Which solvable potential comes closest to a sum of two powers?

In the continuum in three dimensions, H = −∇² + V(r) (ħ = 1, mass ½), with V(r) = √r − 15/√r. With n radial nodes, bound the levels (n = 0, ℓ = 1), (n = 1, ℓ = 0), (n = 0, ℓ = 2) and (n = 2, ℓ = 0) by pointwise comparison with solvable potentials. Errors, in brackets, are relative to the kinetic energy.

Bounds are rounded outwards (lower ones down, upper ones up). Errors and the gap come from the printed numbers.

Let U be V plus the centrifugal term. If U − W ≥ c everywhere, min–max puts each level above c plus W's level, and U − W ≤ c puts it below. Each c is proved in interval arithmetic, for rounded parameters. Only some of the forms tried are listed. On each side the last is the best, leaving aside any that barely improves on a simpler one. Errors are measured from the middle of the node count's interval.

For n = 0, ℓ = 1, U = √r − 15/√r + 2/r², and a validated node count gives −9.5056 < E < −9.5055, with a kinetic energy near 3.89.
- The Coulomb form, W = s(s − 1)/r² − b/r, has the level −b²/(2n + 2s)². With s = 2 and b = 8.01: W = 2/r² − 8.01/r and U − W ≥ −5.991, tightest at r ≈ 1.0. Adding −(8.01/4)² ≈ −4.010 gives E ≥ −10.01 (13%).
- The Pöschl–Teller form, W = α²s(s − 1)/sinh²(αr) − α²b(b + 1) sech²(αr), has the level −α²(b − s − 2n)² if b > s + 2n. With α = 0.85, s = 1.56 and b = 3.18: W = 0.631176/sinh²(0.85r) − 9.603759 sech²(0.85r) and U − W ≥ −7.786, tightest at r ≈ 0.57 and 1.5. Adding −(0.85·1.62)² ≈ −1.896 gives E ≥ −9.69 (4.7%).
- From below, the search found no gain from moving s away from 2 in the Coulomb form.
- The oscillator form, W = s(s − 1)/r² + b²r², has the level b(4n + 2s + 1). With s = 2 and b = 1.41: W = 2/r² + 1.9881r² and U − W ≤ −15.37, tightest at r ≈ 1.3. Adding 1.41·5 ≈ 7.050 gives E ≤ −8.32 (30%).
- The trigonometric Rosen–Morse form, W = s(s − 1)α²/sin²(αr) − bα cot(αr), has the level −b²/(2n + 2s)² + α²(n + s)² inside a wall at π/α. With α = 0.55, s = 2.28 and b = 8.81: W = 0.882816/sin²(0.55r) − 4.8455 cot(0.55r) and U − W ≤ −7.2927, tightest at r ≈ 0.56 and 1.6. Adding 1.254² − (8.81/4.56)² ≈ −2.1602 gives E ≤ −9.452 (1.4%).
- From above, the search found no gain from moving s away from 2 in the oscillator form.
The gap is 6.1%. This is how far the two best curves lie from U:
r | 0.42 | 0.73 | 1.2 | 1.7 | 2.4
probability inside r | 2% | 15% | 53% | 84% | 98%
Pöschl–Teller, below | 0.356 | 0.076 | 0.055 | 0.036 | 0.584
trigonometric Rosen–Morse, above | 0.107 | 0.024 | 0.021 | 0.003 | 0.193

For n = 1, ℓ = 0, U = √r − 15/√r, and a validated node count gives −8.480 < E < −8.479, with a kinetic energy near 3.65.
- Coulomb, with s = 1 and b = 8.02: W = −8.02/r and U − W ≥ −5.981, tightest at r ≈ 1.0. Adding −(8.02/4)² ≈ −4.020 gives E ≥ −10.01 (42%).
- Pöschl–Teller, with α = 1.2, s = 0.71 and b = 3.37: W = −0.296496/sinh²(1.2r) − 21.206736 sech²(1.2r) and U − W ≥ −8.82, tightest at r ≈ 0.15 and 1.6. Adding −(1.2·0.66)² ≈ −0.627 gives E ≥ −9.45 (27%).
- Oscillator, with s = 1 and b = 0.848: W = 0.719104r² and U − W ≤ −12.066, tightest at r ≈ 2.0. Adding 0.848·7 ≈ 5.936 gives E ≤ −6.13 (64%).
- Trigonometric Rosen–Morse, with α = 0.65, s = 1.3 and b = 6.98: W = 0.164775/sin²(0.65r) − 4.537 cot(0.65r) and U − W ≤ −8.103, tightest at r ≈ 0.23 and 1.9. Adding 1.495² − (6.98/4.6)² ≈ −0.067 gives E ≤ −8.17 (8.5%).

For n = 0, ℓ = 2, U = √r − 15/√r + 6/r², and a validated node count gives −6.8053 < E < −6.8052, with a kinetic energy near 3.18.
- Coulomb, with s = 3 and b = 10.8: W = 6/r² − 10.8/r and U − W ≥ −3.849, tightest at r ≈ 1.7. Adding −(10.8/6)² ≈ −3.240 gives E ≥ −7.09 (9.0%).
- Pöschl–Teller, with α = 0.49, s = 2.34 and b = 5.03: W = 0.75285756/sinh²(0.49r) − 7.28244909 sech²(0.49r) and U − W ≥ −5.131, tightest at r ≈ 1.1 and 2.4. Adding −(0.49·2.69)² ≈ −1.7374 gives E ≥ −6.869 (2.0%).
- Oscillator, with s = 3 and b = 0.856: W = 6/r² + 0.732736r² and U − W ≤ −12.122, tightest at r ≈ 2.0. Adding 0.856·7 ≈ 5.992 gives E ≤ −6.13 (21%).
- Trigonometric Rosen–Morse, with α = 0.34, s = 3.43 and b = 12.1: W = 0.96351444/sin²(0.34r) − 4.114 cot(0.34r) and U − W ≤ −5.0307, tightest at r ≈ 1.1. Adding 1.1662² − (12.1/6.86)² ≈ −1.7511 gives E ≤ −6.781 (0.76%).

For n = 2, ℓ = 0, U = √r − 15/√r, and a validated node count gives −5.644 < E < −5.643, with a kinetic energy near 2.97.
- Coulomb, with s = 1 and b = 10.8: W = −10.8/r and U − W ≥ −3.849, tightest at r ≈ 1.7. Adding −(10.8/6)² ≈ −3.240 gives E ≥ −7.09 (49%).
- Pöschl–Teller, with α = 0.79, s = 0.64 and b = 5.49: W = −0.14379264/sinh²(0.79r) − 22.23674541 sech²(0.79r) and U − W ≥ −6.267, tightest at r ≈ 0.16 and 2.6. Adding −(0.79·0.85)² ≈ −0.451 gives E ≥ −6.72 (36%).
- Oscillator, with s = 1 and b = 0.449: W = 0.201601r² and U − W ≤ −8.616, tightest at r ≈ 3.5. Adding 0.449·11 ≈ 4.939 gives E ≤ −3.67 (66%).
- Trigonometric Rosen–Morse, with α = 0.42, s = 1.46 and b = 8.58: W = 0.11847024/sin²(0.42r) − 3.6036 cot(0.42r) and U − W ≤ −5.889, tightest at r ≈ 0.31 and 3.2. Adding 1.4532² − (8.58/6.92)² ≈ 0.574 gives E ≤ −5.31 (11%).

By these comparisons, the step from (n = 0, ℓ = 1) up to (n = 1, ℓ = 0) is between 0.002 and 1.6, which proves their order.